Free energy of the Ising antiferromagnet on the Union Jack lattice

The infinite Union Jack lattice has sites A and B in each cell (x,y). The bonds are A–A(1,0), A–A(0,1), A–B, A–B(−1,0), A–B(0,−1), A–B(−1,−1) and their translates, where a bare letter means cell 0. Each site has a spin + or −, and δᵢⱼ is 1 for equal spins and 0 otherwise. The Boltzmann weight has a factor (5/6)^δᵢⱼ for each bond. Up to a shift of the energy's zero, that is H = −ΣJσᵢσⱼ with βJ = −0.091. Z sums these weights on a box of N sites with free boundaries. Bound p = lim (ln Z)/N, which is −βf per site.

Bounds are rounded outwards (lower ones down, upper ones up). Gaps and percentages come from the printed numbers.

The best product state found is uniform. By Gibbs–Bogoliubov, p is at least any state's entropy plus its mean log weight, here ln 2 + (3/2) ln(5/6), so p ≥ 0.4196.

Order the sites by y, then x, then letter, and write the weight as a product of one factor W per site, which depends on that site and on a few earlier ones, its shield. Summing over the last site turns its W into a number R(shield), and so on backwards, so each site multiplies Z by between min R and max R. Moving a positive factor from some sites in one W to their translates in another leaves p unchanged, and can make R more even. Each site is numbered 0, and its shield 1, 2, … is the first k of its list, but always includes those before the semicolon, with which it interacts.
A: B(−1,0), A(−1,0), B(0,−1), A(0,−1), B(−1,−1); B(1,−1), A(1,−1), B(2,−1), B(−2,0), A(2,−1), B(3,−1), B(−3,0)
B: A; B(−1,0), B(1,−1), A(1,−1), B(0,−1), B(2,−1), A(2,−1), B(−2,0), A(−1,0), B(3,−1), A(3,−1), B(−3,0)
Shield states are listed up to reversing all spins.

With nothing moved, only the sites that interact with site 0 matter.
A: W = (5/6)^(δ₀₁ + δ₀₂ + δ₀₃ + δ₀₄ + δ₀₅), so R(+++++) = 0.402 + 1 = 1.402, R(++++−) = R(+++−+) = R(++−++) = R(+−+++) = R(+−−−−) = 0.4823 + 0.8333 ≈ 1.316, and otherwise R = 1.273.
B: W = (5/6)^δ₀₁, and R = 5/6 + 1 = 11/6 always.
Hence, rounding outwards, 1.273 × 11/6 ≤ e^(2p) ≤ 1.402 × 11/6, and 0.423 ≤ p ≤ 0.473.

At k = 1, move factors from 2,5 of A to 0,3 of A; 4,5 of A to 0,1 of A and 3,4 of A to 0,1 of B.
A: W = (5/6)^(δ₀₁ + δ₀₂ + δ₀₃ + δ₀₄ + δ₀₅) · (34/33)^(δ₀₃ − δ₂₅) · (31/30)^(δ₀₁ − δ₄₅) · (36/37)^δ₃₄, so R(+++++) = 1.305, R(++++−) = 1.310, R(+++−+) = 1.307, R(+++−−) = 1.268, R(++−++) = 1.275, R(++−+−) = 0.598 + 0.715 = 1.313, R(++−−+) = 1.240, R(++−−−) = 0.676 + 0.561 = 1.237, R(+−+++) = 1.268, R(+−++−) = 1.238, R(+−+−+) = 1.311, R(+−+−−) = 1.238, R(+−−++) = 1.271, R(+−−+−) = 1.275, R(+−−−+) = 1.278, R(+−−−−) = 1.241.
B: W = (5/6)^δ₀₁ · (37/36)^δ₀₁, and R = 185/216 + 1 = 401/216 always.
Hence, rounding outwards, 1.237 × 401/216 ≤ e^(2p) ≤ 1.314 × 401/216, and 0.415 ≤ p ≤ 0.446.

Next, arbitrary moved factors are optimized for each side separately, the lower one by a local search. The upper bound is then the Markov entropy decomposition, which replaces the entropy per site by that of a site given its shield. Gaps are relative to Δ = p − 0.4197, the gain over uniformly random states, which is 0.0111 at the midpoint of the best bounds.
k | shield states | p ≥ | p ≤ | gap/Δ | time
1 | 17 | 0.423 | 0.444 | 189% | 0.08 s
2 | 18 | 0.423 | 0.438 | 135% | 0.09 s
3 | 20 | 0.423 | 0.438 | 135% | 0.1 s
4 | 24 | 0.424 | 0.438 | 126% | 0.09 s
6 | 64 | 0.4273 | 0.4343 | 63% | 0.09 s
8 | 256 | 0.4302 | 0.4314 | 11% | 0.2 s
10 | 1,024 | 0.43074 | 0.43087 | 1.2% | 0.6 s
12 | 4,096 | 0.430760 | 0.430855 | 0.86% | 13 s

Adding B(−1,0) for B at k = 2 divides the gap by 1.4, while adding B(1,−1) for B at k = 3 doesn't change it to the digits shown. The Bethe approximation, 0.4321, lies 11% of Δ above the best upper bound. At k = 8, the upper bound is 0.473 with nothing moved, no better with one-site factors, 0.4315 with pairs, no better with triples and 0.4314 with four-site factors, as with all factors.

The local distribution that attains the k = 12 upper bound has, uncertified, ⟨δᵢⱼ⟩ = 0.461, against 0.500 in the product state. With the weight (5/6)^(δᵢⱼ) changed to w^(δᵢⱼ), w = 125/153 gives p ≤ 0.403572 and w = 17/20 gives p ≤ 0.458355. As p is convex in ln w, with slope 3⟨δᵢⱼ⟩, chords to p ≥ 0.430760 prove 0.4576 ≤ ⟨δᵢⱼ⟩ ≤ 0.4646, averaged over bonds. For the entropy s = p − 3⟨δᵢⱼ⟩ ln(5/6) that means 0.6810 ≤ s ≤ 0.6850, out of ln 2 = 0.693.